The ground-state spin of V₇Cr₇ as a heptagonal antiprism

Sites 1…7 are V⁴⁺ (s = 1/2); sites 8…14 are Cr³⁺ (s = 3/2). H = Σ J Sᵢ·Sⱼ over 28 bonds (model values, cm⁻¹):
J = 100 on 1–2, 1–7, 2–3, 3–4, 4–5, 5–6, 6–7
J = 10 on 1–8, 1–9, 2–9, 2–10, 3–10, 3–11, 4–11, 4–12, 5–12, 5–13, 6–13, 6–14, 7–8, 7–14
J = 6 on 8–9, 8–14, 9–10, 10–11, 11–12, 12–13, 13–14
Without diagonalizing, which total spin from 0 to 14 has the least energy E(S)? M is the total Sᶻ.

Bounds are rounded outwards (lower ones down, upper ones up). Differences and the percentage come from the printed bounds.

Lieb–Mattis fails on the loop 1–2–9–1, with its 3 antiferromagnetic bonds. A best collinear state turns 2, 4, 6, 8, 10, 12 down and frustrates 1–7, 1–9, 2–10, 3–11, 4–12, 5–13, 7–14, 13–14, for an energy −374.5 + 2×83.5 = −207.5 and |M| = 2. Others tie with it at |M| = 1. A matrix-product state certifies E(0) ≤ −414.82. Any sector with a lower bound above that is out.

Split H − 36M into solvable pieces and their symmetry images, whose minima add up to a lower bound. S(A) sums the spins on the sites A, and a ⊗ b → c gives the sizes of two spins and of their sum. M′ is a piece's own M:
  4.5 S₁·S₂ − 4.5M′ is least at 1/2 ⊗ 1/2 → 0: 4.5×(−0.75) − 4.5×0 = −3.375; likewise S₁·S₇, S₂·S₃, S₃·S₄, S₄·S₅, S₅·S₆ and S₆·S₇
  45.75 S₁·S(2,7) is least at 1/2 ⊗ 1 → 1/2: 45.75×(−1) = −45.75; likewise S₂·S(1,3), S₃·S(2,4), S₄·S(3,5), S₅·S(4,6), S₆·S(5,7) and S₇·S(1,6)
  2 S(1,2,9)² − 6M′ is least at spin 1/2: 2×0.75 − 6×(1/2) = −1.5; likewise S(1,7,8)², S(2,3,10)², S(3,4,11)², S(4,5,12)², S(5,6,13)² and S(6,7,14)²
  3 S(1,8,9)² − 15M′ is least at spin 3/2: 3×3.75 − 15×(3/2) = −11.25 [7 images]
Bonds in several pieces get their full J: 2×45.75 + 4.5 + 4 = 100 on 1–2; 6 + 4 = 10 on 1–8 (and bonds equivalent by symmetry). The pieces' fields total 15 + 2×6 + 2×4.5 = 36 on 1…7; 2×15 + 6 = 36 on 8…14. Subtract the squares' s(s+1) terms, 246.75. The sum is −7×3.375 − 7×45.75 − 7×1.5 − 7×11.25 − 246.75 = −679.875, so at M = S, E(S) ≥ −679.875 + 36S. That reaches −414.82 at S ≈ 7.36, and excludes S ≥ 8.

A moment bound minimizes ⟨H⟩ requiring only ⟨O†O⟩ ≥ 0 for spin polynomials O of a given degree (at degree 3, scalars and vectors on connected sites), and that S² acts as S(S+1) in the moments used. Optimality adds two facts about a sector's lowest state: ⟨[H, Sᵢ·Sⱼ×Sₖ]⟩ = 0, and ⟨[O, [H, O]]⟩ ≥ 0 for O = Σ c Sᵢ·Sⱼ. Certified bounds on E(S) (costs are for S = 0), with a dash where one wasn't run:
S | multiplets | degree 1 (10 moments, <0.1 s) ≥ | degree 2 (295, 0.4 s) ≥ | + optimality (295, 0.9 s) ≥ | + degree 3 (1519, 7 s) ≥ | trial ≤
0 | 10,992 | −667.16 | −428.61 | −426.44 | −419.09 | −414.82
1 | 30,317 | −663.63 | −425.68 | −423.28 | −416.00 | −409.96
2 | 42,665 | −656.55 | −419.10 | −416.69 | −409.09 | –
3 | 46,228 | −645.93 | −408.87 | – | – | –
4 | 42,028 | −631.74 | −394.82 | – | – | –
5 | 33,033 | −613.97 | −376.98 | – | – | –
6 | 22,685 | −592.58 | −355.45 | – | – | –
7 | 13,624 | −567.52 | −330.27 | – | – | –
The spins not listed are already excluded.

Degree 1 removes none; degree 2 removes S = 3 to 7; optimality removes none; degree 3 removes S = 2. E(0) is enclosed to 4.27 cm⁻¹ (1.0% of 414.82). The bounds don't decide between S = 0 and 1. The trial energy for S = 1 is 4.86 cm⁻¹ above that for 0, and E(1) is enclosed to 6.04.

Uncertified, symmetrized ⟨Sᵢ·Sⱼ⟩ at S = 0 in the last relaxation (trial state in brackets), for one bond of each symmetry class: −0.41 (−0.40) on 1–2, −0.12 (−0.14) on 1–8, −2.68 (−2.66) on 8–9.